An electron in a disc with a magnetic field and a Neumann wall: local-energy bounds

In effective atomic units, H = ½(−i∇ + A)² acts in the 2D continuum region r < 8, with ∂ψ/∂r = 0 at r = 8. The vector potential A_φ = 0.05r describes a uniform field B = 0.1. States go as e^(imφ). Bound E, the lowest level with m = 1, from both sides. Levels are counted within that sector.

Bounds, including intermediate ones, are rounded outwards (lower ones down, upper ones up). Gaps and shortfalls come from the printed numbers.

Here ½(m/r + A_φ)² = 0.5/r² + 0.05 + 0.00125r². Since 0.05 + 0.00125r² ≥ 0.05, and the lowest level without it is at least 0.02648, E ≥ 0.07648.

Put r = 8x and write the radial function as r f(x). On 0 < x < 1,
  Hf = [−25x f″ − 75f′ + (160x + 256x³)f]/(3200x).
The boundary condition is f′(1) = −f(1). If f > 0 inside, E lies between the extremes of the local energy e = Hf/f (Barta). For e to stay finite, f needs f′(0) = 0.

Degree 2 allows:
  f = 3 − x²,
  f′ = −2x,
  f″ = −2,
  3200x·Hf = 680x + 608x³ − 256x⁵,
  e = (85 + 76x² − 32x⁴)/(1200 − 400x²).
Expand both polynomials in x^j(1 − x)^(4 − j):
j | numerator | denominator | ratio
0 | 85 | 1200 | 0.0708
1 | 340 | 4800 | 0.0708
2 | 586 | 6800 | 0.0862
3 | 492 | 4000 | 0.1230
4 | 129 | 800 | 0.1613
The denominators are positive, so f has no other zero and e is a weighted mean of the ratios. Rows 0 and 4 prove 0.0708 ≤ E ≤ 0.1613.

Degree 3 does better:
  f = 5 − 7x² + 4x³,
  f′ = −14x + 12x²,
  f″ = −14 + 24x,
  3200x·Hf = 2200x − 1500x² + 160x³ + 640x⁴ − 1792x⁵ + 1024x⁶,
  e = (550 − 375x + 40x² + 160x³ − 448x⁴ + 256x⁵)/(4000 − 5600x² + 3200x³).
Expand both polynomials in x^j(1 − x)^(5 − j):
j | numerator | denominator | ratio
0 | 550 | 4000 | 0.1375
1 | 2375 | 20000 | 0.1188
2 | 4040 | 34400 | 0.1174
3 | 3530 | 26400 | 0.1337
4 | 1242 | 9600 | 0.1294
5 | 183 | 1600 | 0.1144
Rows 5 and 0, rounded outwards, prove 0.1143 ≤ E ≤ 0.1375.

The next level in the sector is Δ ≈ 0.178 higher. Polynomials fitted to flatten e about a numerical solution's energy, checked exactly, give:
degree | lower | upper | gap/Δ | seconds
4 | 0.118 | 0.129 | 0.062 | 0.007
6 | 0.12327 | 0.12374 | 0.0026 | 0.01
8 | 0.1234978 | 0.1235068 | 5.1e-5 | 0.02
10 | 0.12350216 | 0.12350236 | 1.1e-6 | 0.02
13 | 0.1235022579 | 0.1235022592 | 7.3e-9 | 0.03

At E ≈ 0.1235 the eigenfunction's series begins 1 − 1.18x², and f/5 begins 1 − 1.4x² + 0.8x³. The printed f of degree 3 has ⟨r⟩ ≈ 5.772, against 5.795 for the eigenfunction (both uncertified). Its bounds are 0.13 Δ apart, while its mean energy is only 1.0e-4 Δ above E (from unrounded values). The comparison bound falls short of the best upper bound by 0.26 Δ (potential's minimum).

The sector's lowest level of H + gr² is concave in g, with slope ⟨r²⟩. Local-energy bounds put it above 0.127080 at g = 0.0001, above 0.119895 at g = −0.0001 and below 0.123503 at g = 0. The two chords give 35.77 ≤ ⟨r²⟩ ≤ 36.08.